Error bounds on the dipole moment μ_z of bismuthine

Bismuthine, BiH₃, has three equal bonds from Bi, spaced evenly about the z axis at the polar angle ∠HBiz, one of them in the yz plane. It has Bi–H = 1.81 Å and ∠HBiz = 55°. Ĥ is the Coulomb Hamiltonian of 8 electrons (18 more are frozen) in 8 orbitals: 4a₁² 4e⁴ 5a₁² of Hartree–Fock (RHF) in def2-TZVP (whose core potential replaces a further 60 electrons, not counted in the labels), and the span of their 4 most occupied MP2 natural virtuals. Its rounded integrals define a finite-basis problem, not the continuum one. Energies are in mEh, with totals counted from E(RHF) = −215.263 Eh. The Fock levels are 4a₁ −776, 4e −435, 5a₁ −367, 5e 230, 6a₁ 355 and 7a₁ 456. Percentages are uncertified weights of vectors in excitations i → a of the RHF determinant (only the largest are listed).

ψ is the lowest of 924 ¹A′ states (in Cs), and A is the dipole moment μ_z, Σqz over all charges q, about the centre of nuclear charge (in D). Operators are projected on these states. Enclose ⟨A⟩ in ψ from the means E, a and standard deviations σ, Δ of Ĥ, A in trial states φ: configuration interaction truncated by excitation rank. A sharp floor under the second level may be used. Bounds are rounded outwards. Widths are taken from the printed bounds; other table entries, intermediate steps and diagnostics use unrounded values.

As an exception, ratios quoted in the text come from the printed numbers. Bounds on sin θ and the margin after ± are rounded up, and the worst-case cos θ down.

The one-electron matrix of A has the rounded eigenvalues −6.18, −4.71 (×2), −3.99, −1.22, 0.96 (×2), 4.69, and the frozen electrons add 13.26. Filling the unrounded ones from either end with 4 pairs gives A₋ = −26 ≤ A ≤ A₊ = 24.1. Shell by shell, RHF gives 13.263 (frozen electrons) − 2×1.338 (4a₁) − 4×3.056 (4e) + 2×0.162 (5a₁) ≈ −1.31. The determinant's Δ² = 4×2.58² (4e → 5e) + 2×3.16² (5a₁ → 7a₁) + 2×2.42² (5a₁ → 6a₁) + … ≈ 7.68², and its σ² = 246² is 21% 4e² → 5e², 13% 4e 5a₁ → 5e 6a₁ and 9.8% 4e 5a₁ → 5e 7a₁. The second ¹A′ level (74% 5a₁ → 5e), rounded down, is β = 291. A verified Cholesky factorization of Ĥ − β plus a rank-one term proves that only ψ lies below it (this step needs the whole matrix, and is not timed below).

Write ψ = φ cos θ + χ sin θ, with χ ⊥ φ. Any admixture of levels above β adds to the spread of φ's energy, so (Temple, Eckart) tan θ ≤ σ/(β − E), which for CISD is 70.48/(291 + 58.5): at worst, sin θ = 0.1977 and cos θ = 0.9802. If B ⪰ 0 has mean b in φ, Cauchy–Schwarz gives ⟨B⟩ ≥ ⟨ψ|B|φ⟩²/b ≥ (b cos θ − Δ sin θ)²/b for a positive bracket (Weinhold). Here a = −1.18 and Δ = 6.793. For B = A + 26 the bracket is 24.82×0.9802 − 6.793×0.1977 = 22.99, so ⟨A⟩ ≥ −26 + 22.99²/24.82 ≈ −4.8. For B = 24.1 − A the bracket is 25.28×0.9802 − 6.793×0.1977 = 23.44, so ⟨A⟩ ≤ 24.1 − 23.44²/25.28 ≈ 2.4. Without Δ, the bound a ± (A₊ − A₋) sin θ = −1.18 ± 9.91 is 2.8 times as wide.

The same steps for each trial state, with the milliseconds taken to find it, give:
φ | dimension | ms | E | σ | a | Δ | sin θ ≤ | lower | upper
RHF | 1 | <0.1 | 0.0 | 246 | −1.31 | 7.68 | 0.646 | −18.2 | 15.9
CISD | 87 | 0.6 | −58.5 | 70.5 | −1.18 | 6.79 | 0.198 | −4.8 | 2.4
CISDT | 299 | 4 | −59.0 | 64.6 | −1.20 | 6.76 | 0.182 | −4.4 | 2.0
CISDTQ | 625 | 23 | −61.2 | 10.5 | −1.18 | 6.70 | 0.0299 | −1.61 | −0.76
CISDTQ5 | 837 | 75 | −61.2 | 8.07 | −1.18 | 6.70 | 0.0230 | −1.51 | −0.86
CISDTQ56 | 913 | 99 | −61.2 | 0.508 | −1.183 | 6.70 | 0.00145 | −1.203 | −1.163

The RHF value, −1.3122, is first excluded by CISDTQ56, and that proves that correlation in this space raises ⟨A⟩ by 0.109 to 0.150 D. ⟨A⟩ is negative, as CISDTQ is the first to prove. The width at CISDTQ56 is 31% of 0.129, the distance from RHF's −1.312 to the uncertified true −1.183.

Diagonalization (uncertified) gives E₀ = −61.23 and ⟨A⟩ = −1.1833, and locates the slack. For some of the trial states, the table compares the bound on sin θ that an exact E₀ would allow with the true value, and then shows what the error χ is made of and how much it changes ⟨A⟩:
φ | E − E₀ | Eckart's √((E − E₀)/(β − E₀)) | true sin θ | χ | unsigned cosine of χ and (A − a)φ | linear term, sin 2θ ⟨χ, Aφ⟩ | ⟨A⟩ − a
CISD | 2.8 | 0.089 | 0.042 | 73% quadruples | 0.020 | −0.011 | −0.0077
CISDT | 2.3 | 0.081 | 0.037 | 91% quadruples | 0.028 | 0.014 | 0.018
CISDTQ | 0.040 | 0.011 | 0.0039 | 52% 6-fold excitations | 0.021 | −0.0011 | −0.0010
CISDTQ5 | 0.023 | 0.0081 | 0.0029 | 98% 6-fold excitations | 0.0071 | 0.00028 | 0.00031
CISDTQ56 | 6.4×10⁻⁵ | 0.00043 | 0.00013 | 54% 7-fold excitations | 0.0018 | −3.0×10⁻⁶ | −2.9×10⁻⁶

At CISDT, the bound on sin θ is 4.9 times the truth: it allows for an error only 352 above E₀, while the root-mean-square excitation is 1740. For CISDT, (A − a)φ is 92% singles and χ mainly quadruples, and taking the two as parallel overstates the linear term 36-fold.

With CISDTQ56's sin θ ≤ 0.00145, other observables are bounded too:
observable | range | RHF | a | Δ | lower | upper
number of promoted electrons, the total occupation of the orbitals that RHF leaves empty | [0, 8] | 0 | 0.1308 | 0.505 | 0.1293 | 0.1323
electron repulsion, Σ1/r_ij over pairs of the 8 active electrons (in Eh) | [7.3, 9.6] | 8.0056 | 7.9128 | 0.367 | 7.9117 | 7.9139

Varying ∠HBiz, with new orbitals, CISDTQ56 gives:
∠HBiz | β − E | σ | sin θ ≤ | range | a | Δ | lower | upper
55° | 352 | 0.508 | 0.00145 | [−26, 24.1] | −1.183 | 6.70 | −1.203 | −1.163
65° | 343 | 0.499 | 0.00146 | [−22.8, 21.2] | −0.570 | 6.16 | −0.589 | −0.552
75° | 238 | 0.520 | 0.00218 | [−19.6, 18] | 0.063 | 5.69 | 0.038 | 0.089

So ⟨A⟩ rises at each step from 55° to 75°, and it has opposite signs at 65° and 75°.